Hydrogen in a hard sphere with a magnetic field

In atomic units and without spin, H = ½(p + A)² − 1/r, with A = 0.1(−y, x, 0), in the continuum ball r < 4, with ψ = 0 at its wall. Enclose E, the lowest level with L_z = 0 and even parity in z. Levels are counted within that sector.

Bounds are rounded outwards (lower ones and floors down, upper ones up). Gaps come from the printed numbers.

Split off U = 0.005(x² + y²), which is at least 0 in the ball. The rest, including 0.1L_z, separates, and local energies bound its first levels:
level | orbital | at least
1 | 1s | −0.4833
2 | 2s | 0.4202
3 | 3d | 0.6213

Try f = (4 − r)Y(0, 0), where Y(ℓ, m) are normalized spherical harmonics with Condon–Shortley signs.
  (x² + y²)Y(0, 0) = r²[(2/3)Y(0, 0) − (2√5/15)Y(2, 0)], and ⟨r²⟩ = 32/7.
With ⟨½p²⟩ = 5/16 and ⟨1/r⟩ = 5/8, E ≤ 0.3125 − 0.625 + 8/525 ≤ −0.2972, and the variance is 0.1822. Temple's bound E ≥ ⟨H⟩ − variance/(ρ − ⟨H⟩) needs a floor ρ under level 2 but above ⟨H⟩, and 0.4202 is one.

With ρ = 0.4202 as the floor for level 2, the single function f gives E ≥ −0.29726 − 0.1822/0.7175 ≥ −0.56.

Lehmann's lower bound is Temple's for the best mixture. Here it and Ritz's upper bound use polynomials in r, x, y and z that vanish at the wall, and Δ ≈ 0.914 is the distance to level 2.
degree | functions | Lehmann from 0.4202 | Ritz | gap/Δ | seconds, given the matrices
1 | 1 | −0.56 | −0.29 | 0.30 | 0.003
2 | 2 | −0.55 | −0.42 | 0.14 | 0.003
3 | 4 | −0.519 | −0.470 | 0.054 | 0.003
4 | 6 | −0.4793 | −0.4753 | 0.0044 | 0.003
5 | 9 | −0.47605 | −0.47576 | 3.2e-4 | 0.003
7 | 16 | −0.47577667 | −0.47577635 | 3.5e-7 | 0.003

The best function has ⟨x² + y²⟩ ≈ 1.48 (f has 3.05), and its largest weights are 0.999983 on Y(0, 0) and 1.7e-5 on Y(2, 0) (uncertified).

Scaling the applied field:
factor | steps in s | level 2's floor before | after | lower | upper
0.1 | 0 | 0.4202 | 0.4202 | −0.483190 | −0.483189
0.3 | 0 | 0.4202 | 0.4202 | −0.482586 | −0.482584
0.7 | 0 | 0.4202 | 0.4202 | −0.479577 | −0.479576
1 | 0 | 0.4202 | 0.4202 | −0.475777 | −0.475776
1.3 | 0 | 0.4202 | 0.4202 | −0.470699 | −0.470697